A moment bootstrap for the Hubbard model on a two-dimensional net with four-rings and four sites per cell at n = 3/4

Spin-½ electrons move on an infinite two-dimensional lattice with sites A, B, C and D in each cell. Each cell's bonds, with the far end's cell offset in brackets, are of three types:
  α: A–B, B–C
  β: A–D, C–D
  γ: D–D(1,0), D–D(1,1)
Coordination numbers are 2 for A, B and C, and 6 for D.

  H = −Σ_bonds t T_ij + Σ_sites U d_i,

with T_ij = Σ_σ (c†_iσ c_jσ + h.c.), n_i = n_i↑ + n_i↓ and d_i = n_i↑ n_i↓. Here t = 1 and U = 4. There are n = 3/4 electrons per site, or 3 per cell, and e is the ground-state energy per site. Which families of operators raise the lower bound on e most?

Bounds on e are rounded outwards (lower ones down, upper ones up). Gaps and percentages come from the rounded bounds.

For any operators O_a, the matrix ⟨O_a† O_b⟩ is positive semidefinite. The expectation values (moments) of a ground state averaged over the symmetries of H obey this. So the least energy of all symmetric moments that do, and that have the given density, is a lower bound, which a sum of squares certifies. Sites are named by position, so B10 is site B of cell (1,0). The equations of motion
  [c↑(A00), H] = 4 n↓(A00) c↑(A00) − [c↑(B00) + c↑(D00)],
  [c↑(B00), H] = −[c↑(A00) + c↑(C00)] + 4 n↓(B00) c↑(B00),
  [c↑(D11), H] = −[c↑(D00) + c↑(D01) + c↑(A11) + c↑(C11) + c↑(D21) + c↑(D22)] + 4 n↓(D11) c↑(D11)
suggest which O to try.

Positive density matrices on single bonds, kept throughout, give e ≥ −2.0506. At that optimum the amplitudes g = ⟨c†_i↑ c_j↑⟩ around site D have Σg² = 2 × 0.3976² + 4 × 0.4924² ≈ 1.286, above Pauli's limit ⟨n↑⟩(1 − ⟨n↑⟩) = 0.500 × 0.500 ≈ 0.250. Operators are taken from windows: those of radius 0 to 4, counted in bonds, around the site B00 hold 1, 3, 4, 8 and 24 sites. Taking as O every c_i and c†_i in the largest window gives −1.2478. That optimum has Σg² = 2 × 0.2085² + 4 × 0.1776² ≈ 0.213. The site is empty, spin up, spin down or doubly occupied with probabilities 0.136, 0.4275, 0.4275 and 0.009, for which Cauchy–Schwarz allows 0.4275(√0.136 + √0.009)² ≈ 0.092, so no state has these moments. Adding b_iσ = (2n_i,−σ − 1)c_iσ gives −1.0640. With windows of radius 0, 1, 2, 3 and 4 this bound is −2.0506, −2.0378, −1.6721, −1.1001 and −1.0640.

Upper bounds come from trial states. Uncorrelated sites, filled at random so as to minimize just the on-site terms, have energy 0. A Hartree–Fock state in a doubled cell (local spins up to 0.38, a net spin of 0.06 per site, densities that differ by up to 0.36 on equivalent sites) gives e ≤ −0.7929. Separate strips holding 11/12 of the bonds, in matrix-product states of bond dimension 120, give e ≤ −0.8590. A gap is the distance from a lower bound to −0.8590, relative to the energy 0.8590 gained over the uncorrelated sites.

Each round now tries every remaining family and keeps the best. One-site operators fill the window of radius 4, and the others that of radius 3, which has 8 bonds. Here a pair i, j is a bond; a triple i, j, k is any three connected sites; l is two bonds from i; ñ_i = n_i − 1; S is the spin. Adjoints and all spin components are included. The 3-site ρ is the density matrix of the sites A00 B00 C00, A00 C00 D00, A00 B00 D00, A00 D00 D10, D00 D01 D11 and D00 D10 D20. A ground state also has ⟨[H, O]⟩ = 0, which is tried for number-conserving O of low degree whose equation needs no new moments. Trials above a size limit were skipped. Each entry is the rise of the rounded lower bound, in percent of the distance 0.2050 from −1.0640 to the upper bound, and 0 stands for anything under 0.05.
family | new moments at first | round 1 | round 2 | round 3 | round 4 | round 5 | round 6
{n_i, n_i², S_i, c†_i c_j} | 200 | 0.8 | 0.1 | 0 | 0.1 | 0.1 | 0.1
{c_i c_i, c_i c_j} | 63 | 0 | 0.3 | 0.1 | 0 | 0.2 | 0.1
ñ_i c_j | 123 | 5.1 | 2.3 | 2.6 | 1.5 | 1.4 | 2.3
S_i c_j | 129 | 21.3 | 4.1 | 5.4 | kept | kept | kept
c†_i c_j c_j | 121 | 3.6 | 2.0 | 2.8 | 2.0 | 1.8 | kept
S_i S_j | 16 | 0 | 0 | 0 | 0 | 0 | 0
ñ_i ñ_j | 13 | 0 | 0 | 0 | 0 | 0 | 0
ñ_i b_j | 123 | 1.2 | 1.0 | 0.8 | 0.7 | 0.9 | 1.0
ñ_i ñ_j c_k | 676 | 0 | 2.0 | 1.7 | 0.8 | 0.8 | not tried
c_i c_l | 43 | 0 | 0 | 0 | 0 | 0 | 0
S_i c_l | 211 | 21.6 | 7.4 | kept | kept | kept | kept
S_i S_l | 35 | 0 | 0 | 0 | 0 | 0 | 0
3-site ρ | 331 | 23.9 | kept | kept | kept | kept | kept
⟨[H, O]⟩ = 0 | 0 | 2.8 | 3.7 | 3.2 | 3.1 | kept | kept
Once 3-site ρ is in, the gain from ñ_i ñ_j c_k grows from 0% to 2.0%. Most of what S_i c_j offered in round 1 is also supplied by 3-site ρ.

In the ladder each row adds to those above it. The last columns are some uncertified means at one optimum. Sums and limits use their unrounded values.
added | moments | largest matrix | seconds for this solve alone | lower bound | gap | d_i on D | T_ij on β | T_ij on γ | S_i·S_j on β | S_i·S_j on γ | Σg² | its Cauchy–Schwarz limit
bonds only | 34 | 4 | <0.1 | −2.0506 | 139% | 0.207 | 1.590 | 1.970 | −0.324 | −0.440 | 1.286 | 0.242
c_i | 58 | 24 | <0.1 | −1.2478 | 45% | 0.009 | 0.834 | 0.710 | −0.408 | −0.546 | 0.213 | 0.092
b_i | 116 | 48 | <0.1 | −1.0640 | 24% | 0.065 | 0.768 | 0.638 | −0.315 | −0.158 | 0.176 | 0.207
3-site ρ | 447 | 48 | 0.3 | −1.0150 | 18% | 0.080 | 0.752 | 0.655 | −0.062 | −0.104 | 0.178 | 0.210
S_i c_l | 630 | 80 | 1 | −0.9998 | 16% | 0.078 | 0.705 | 0.676 | −0.101 | −0.064 | 0.176 | 0.212
S_i c_j | 732 | 96 | 2 | −0.9887 | 15% | 0.078 | 0.690 | 0.682 | −0.082 | −0.071 | 0.176 | 0.214
⟨[H, O]⟩ = 0 | 732 | 96 | 2 | −0.9824 | 14% | 0.078 | 0.628 | 0.705 | −0.081 | −0.075 | 0.174 | 0.214
c†_i c_j c_j | 838 | 112 | 2 | −0.9787 | 14% | 0.078 | 0.625 | 0.706 | −0.084 | −0.073 | 0.173 | 0.214
ñ_i c_j | 968 | 128 | 3 | −0.9740 | 13% | 0.084 | 0.619 | 0.714 | −0.081 | −0.070 | 0.175 | 0.218
all the others at once | 2216 | 198 | 17 | −0.9710 | 13% | 0.085 | 0.615 | 0.717 | −0.079 | −0.068 | 0.176 | 0.219
A spin with six neighbours has Σ_j S_i·S_j ≥ −2. In the row 'b_i', site D holds a spin with probability 0.617, which allows −1.234, yet the sum is −1.262. The later rows respect this to 0.01 at that site.

From the bound −0.9740 after round 6, leaving out c_i costs 0.0902; b_i costs 0.0470; S_i c_l costs 0.0118; S_i c_j costs 0.0102; 3-site ρ costs 0.0079; ⟨[H, O]⟩ = 0 costs 0.0068; c†_i c_j c_j costs 0.0055; ñ_i c_j costs 0.0047.

The gap 0.1120 of the best bound splits among the terms of H by the difference of their uncertified means:
term | coefficient per site | mean in the bound | in the best trial state | part of the gap
d_i on A and C | 2 | 0.0343 | 0.0434 | 0.0182
d_i on B | 1 | 0.0547 | 0.0523 | −0.0024
d_i on D | 1 | 0.0854 | 0.0718 | −0.0136
T_ij on α bonds | −0.5 | 1.0272 | 0.9667 | 0.0303
T_ij on β bonds | −0.5 | 0.6148 | 0.6984 | −0.0418
T_ij on γ bonds | −0.5 | 0.7172 | 0.4748 | 0.1212
These approximate parts add up to 0.1119.

Result: −0.9710 ≤ e ≤ −0.8590, a gap of 13%. The best mean-field energy found, −0.7929, is too high by 0.0661 to 0.1781.